Zero-point energy of ⁹Be²⁸Si⁻ from local energies

The ⁴Σ⁻ state of ⁹Be²⁸Si⁻, not rotating and with electron spin ignored, is modelled in cm⁻¹ on the whole line by

H = −8.013 d²/dx² + V, V = 9070y² + 1600y³ + 400y⁴, y = 1 − e⁻ˣ < 1.

Here x = 1.8(r − 2.166) for a bond length r in Å, and the reduced mass 6.8164 u gives the kinetic coefficient K = 8.013. V was fitted to B3LYP/def2-TZVPPD energies from 1.85 to 2.80 Å (rms error 4 cm⁻¹ about its unrounded minimum) and made to keep a single well outside that range; the rounded numbers define H.

Enclose the lowest eigenvalue E₀, and test the spectroscopic formulas for ⁹Be²⁸Si⁻ against it. All claims are about this model, not about experiment.

Bounds, including any figure marked "at least", are rounded outwards (lower ones down, upper ones up). Slacks and percentages come from the printed numbers.

Expanding, V = 9070(x² − 0.8236x³ + 0.3628x⁴ + …). Perturbation theory then gives levels Y₀₀ + ωₑ(v + ½) − ωₑxₑ(v + ½)², with ωₑ = 2√(8.013·9070) = 539.17682, ωₑxₑ = 5.83016 and Dunham's constant Y₀₀ = −0.09872.

A Morse curve D(y − η)² has levels (2v + 1)√(KD)(1 − η) − K(v + ½)². With D = 7502 and η = −0.0043, V minus that curve is about −0.1387 − 64.52y + 1568y² + 1600y³ + 400y⁴, which is at least −0.79 (lowest at y = 0.020). So

E₀ ≥ √(8.013·7502)·1.0043 − 8.013/4 − 0.79 ≥ 243.4.

For A = d/dx + W(y), H = K A†A + U with U = V − KW² + K(1 − y)dW/dy, so E₀ ≥ min U. A linear W repeats the Morse comparison. A term wy² in W would cancel the 1600y³ at w ≈ 2.97, and keeps U bounded below for |w| < √(400/8.013) = 7.07. Take

W = −0.41176 + 33.61y + 2.96y²,
U ≈ 267.958 − 0.09209y − 9.646y² + 5.644y³ + 329.8y⁴.

U has minima 267.889 at y = −0.125 and 267.886 at y = 0.117, so E₀ ≥ 267.88. That removes 99% of the Morse bound's slack. It is still 0.15 under the best upper bound below, 268.033405. In an uncertified grid solution the discarded K⟨A†A⟩ accounts for 0.00025 cm⁻¹, and the rest is the mean of U above the bound.

From above, take φ = exp(−33.23x − 33.6e⁻ˣ). Integrating by parts, 67.2⟨yⁿ⁺¹⟩ = (0.74 − n)⟨yⁿ⟩ + n⟨yⁿ⁻¹⟩, so ⟨y⟩ = 0.01101, ⟨y²⟩ = 0.01483835, ⟨y³⟩ = 4.95×10⁻⁵ and ⟨y⁴⟩ = 0.0006608. The kinetic energy is 8.013·33.23/2, and

E₀ ≤ ⟨H⟩ ≈ 133.1360 + 134.5838 + 0.0792 + 0.2643, at most 268.064.

The local energy Hφ/φ ≈ 268.14 − 70y + 23.64y² + 1600y³ + 400y⁴ has variance σ² = 48.384. Also V ≥ 7560(y + 0.012)² − 7, which puts E₁ above 722.2. Temple's inequality, E₀ ≥ ⟨H⟩ − σ²/(E₁ − ⟨H⟩), then lowers ⟨H⟩ by 48.384/(722.2 − 268.064) ≈ 0.1065, to E₀ ≥ 267.956.

Now multiply φ by a polynomial F(y). Any positive ψ gives Barta's bound E₀ ≥ min Hψ/ψ, which is the factorization with W = −ψ′/ψ; a linear program chooses F for it. Temple's bound uses the F of lowest energy (Ritz's). Each slack is the distance below 268.033405, relative to the anharmonic shift |E₀ − ωₑ/2| = 1.56.

degree ≤ | Barta | slack | Temple | slack | Ritz (upper) | time
0 | −10110.7 | 665000% | 267.956 | 5.0% | 268.064 | 300 ms
2 | −3185.6 | 221000% | 267.960 | 4.7% | 268.063 | 400 ms
4 | 86.4 | 11600% | 268.03287 | 0.034% | 268.033503 | 500 ms
6 | 267.934 | 6.4% | 268.033402 | 0.00019% | 268.033405 | 600 ms
8 | 268.0291 | 0.28% | 268.033404 | 6.4×10⁻⁵% | 268.033405 | 1.2 s

Barta's certificate for degree ≤ 6 is F = 1 + 0.04245y + 0.0173y² − 0.9821y³ − 0.918y⁴ − 0.37y⁵ + 1.22y⁶. Its local energy dips to 1806 at y = −2.689, 267.9365 at y = −0.272, 267.9366 at y = −0.041 and 267.9350 at y = 0.161, while φ has an rms width of 0.12 in y. Sturm's theorem shows that neither F nor (H − 267.934)(Fφ)/φ has a root with y ≤ 1.

Barta's bound passes Temple's for φ alone at degree 8. For ⁹Be²⁸Si⁻ the best enclosure is 268.033404 ≤ E₀ ≤ 268.033405 cm⁻¹. Hence ωₑ/2 = 269.59 is too high by at least 1.5, ωₑ/2 − ωₑxₑ/4 = 268.1309 is too high by at least 0.097 and ωₑ/2 − ωₑxₑ/4 + Y₀₀ = 268.03215 is too low by at least 0.0012.

Gaps and ratios use the printed bounds unless stated. Intermediate decimals and uncertified values are each rounded from full precision. The final lower bound is the table's at degree 8, and the worked certificates are lower rungs.